The least kinetic energy at given moments

(a) A state of a particle on the line has ⟨t⟩ = 44/67, ⟨t²⟩ = 263/469, ⟨t³⟩ = 204/469 and ⟨t⁴⟩ = 563/1407, where t = tanh x. Bound the least possible value T of ‖∇ψ‖² for such a state, with ‖ψ‖ = 1.
(b) As in (a), with ⟨t⟩ = 52/103, ⟨t²⟩ = 113/309, ⟨t³⟩ = 76/309 and ⟨t⁴⟩ = 679/3399.
(c) As in (a), with ⟨t⟩ = 20/49, ⟨t²⟩ = 141/539, ⟨t³⟩ = 12/77 and ⟨t⁴⟩ = 73/637.

Bounds are rounded outwards (lower ones down, upper ones up). Gaps and percentages come from the rounded numbers as printed.

(a) Every real W(x) gives T ≥ ⟨W′ − W²⟩. For W = ΣaᵢWᵢ that is a·b − a·Ma, with bᵢ = ⟨Wᵢ′⟩ and Mᵢⱼ = ⟨WᵢWⱼ⟩, and it is largest at Ma = b/2.

Take W₁ = 1:
  b₁ = 0
  M₁₁ = 1
That gains nothing.

Add W₂ = t:
  b₂ = ⟨−t² + 1⟩ = −263/469 + 1 = 206/469
  M₁₂ = ⟨t⟩ = 44/67
  M₂₂ = ⟨t²⟩ = 263/469
The best field is W = 6901t/4069 − 4532/4069, so T ≥ ((6901/4069)·(206/469))/2 = 10609/28483 > 0.3724.

Add W₃ = t²:
  b₃ = ⟨−2t³ + 2t⟩ = −408/469 + 88/67 = 208/469
  M₁₃ = ⟨t²⟩ = 263/469
  M₂₃ = ⟨t³⟩ = 204/469
  M₃₃ = ⟨t⁴⟩ = 563/1407
The best field is W = 1088262t²/514193 + 311489t/514193 − 814822/514193, so T ≥ ((311489/514193)·(206/469) + (1088262/514193)·(208/469))/2 > 0.6023.

The given moments are those of ψ = (1 + 2t + 2t²)φ with φ = sech x, as follows from (n + 2)⟨tⁿ⁺¹⟩ = n⟨tⁿ⁻¹⟩ under φ². In those averages
  norm = ⟨4t⁴ + 8t³ + 8t² + 4t + 1⟩ = 4/5 + 8/3 + 1 = 67/15
  kinetic = ⟨36t⁶ + 48t⁵ − 20t⁴ − 48t³ − 7t² + 12t + 4⟩ = 36/7 − 4 − 7/3 + 4 = 59/21
so T ≤ (59/21)/(67/15) = 295/469 < 0.6290.

So 0.6023 ≤ T ≤ 0.6290, a gap of 4.2% of the upper bound. The successive lower bounds 0.3724 and 0.6023 reach 59% and 95.8% of it.

(b) Take W₁ = 1:
  b₁ = 0
  M₁₁ = 1
That gains nothing.

Add W₂ = t:
  b₂ = ⟨−t² + 1⟩ = −113/309 + 1 = 196/309
  M₁₂ = ⟨t⟩ = 52/103
  M₂₂ = ⟨t²⟩ = 113/309
The best field is W = 10094t/3527 − 5096/3527, so T ≥ ((10094/3527)·(196/309))/2 = 9604/10581 > 0.9076.

Add W₃ = t²:
  b₃ = ⟨−2t³ + 2t⟩ = −152/309 + 104/103 = 160/309
  M₁₃ = ⟨t²⟩ = 113/309
  M₂₃ = ⟨t³⟩ = 76/309
  M₃₃ = ⟨t⁴⟩ = 679/3399
The best field is W = 374814t²/144253 + 205402t/144253 − 240766/144253, so T ≥ ((205402/144253)·(196/309) + (374814/144253)·(160/309))/2 > 1.1242.

The given moments are those of ψ = (1 + 2t + 2t²)φ with φ = sech²x, as follows from (n + 4)⟨tⁿ⁺¹⟩ = n⟨tⁿ⁻¹⟩ under φ². In those averages
  norm = ⟨4t⁴ + 8t³ + 8t² + 4t + 1⟩ = 12/35 + 8/5 + 1 = 103/35
  kinetic = ⟨64t⁶ + 96t⁵ + 4t⁴ − 56t³ − 20t² + 8t + 4⟩ = 64/21 + 12/35 − 4 + 4 = 356/105
so T ≤ (356/105)/(103/35) = 356/309 < 1.1522.

So 1.1242 ≤ T ≤ 1.1522, a gap of 2.4% of the upper bound. The successive lower bounds 0.9076 and 1.1242 reach 79% and 97.6% of it.

(c) Take W₁ = 1:
  b₁ = 0
  M₁₁ = 1
That gains nothing.

Add W₂ = t:
  b₂ = ⟨−t² + 1⟩ = −141/539 + 1 = 398/539
  M₁₂ = ⟨t⟩ = 20/49
  M₂₂ = ⟨t²⟩ = 141/539
The best field is W = 9751t/2509 − 3980/2509, so T ≥ ((9751/2509)·(398/539))/2 = 39601/27599 > 1.4348.

Add W₃ = t²:
  b₃ = ⟨−2t³ + 2t⟩ = −24/77 + 40/49 = 272/539
  M₁₃ = ⟨t²⟩ = 141/539
  M₂₃ = ⟨t³⟩ = 12/77
  M₃₃ = ⟨t⁴⟩ = 73/637
The best field is W = 229130t²/77431 + 2373457t/1006603 − 1747970/1006603, so T ≥ ((2373457/1006603)·(398/539) + (229130/77431)·(272/539))/2 > 1.6171.

The given moments are those of ψ = (1 + 2t + 2t²)φ with φ = sech³x, as follows from (n + 6)⟨tⁿ⁺¹⟩ = n⟨tⁿ⁻¹⟩ under φ². In those averages
  norm = ⟨4t⁴ + 8t³ + 8t² + 4t + 1⟩ = 4/21 + 8/7 + 1 = 7/3
  kinetic = ⟨100t⁶ + 160t⁵ + 44t⁴ − 56t³ − 31t² + 4t + 4⟩ = 500/231 + 44/21 − 31/7 + 4 = 295/77
so T ≤ (295/77)/(7/3) = 885/539 < 1.6420.

So 1.6171 ≤ T ≤ 1.6420, a gap of 1.5% of the upper bound. The successive lower bounds 1.4348 and 1.6171 reach 87% and 98.5% of it.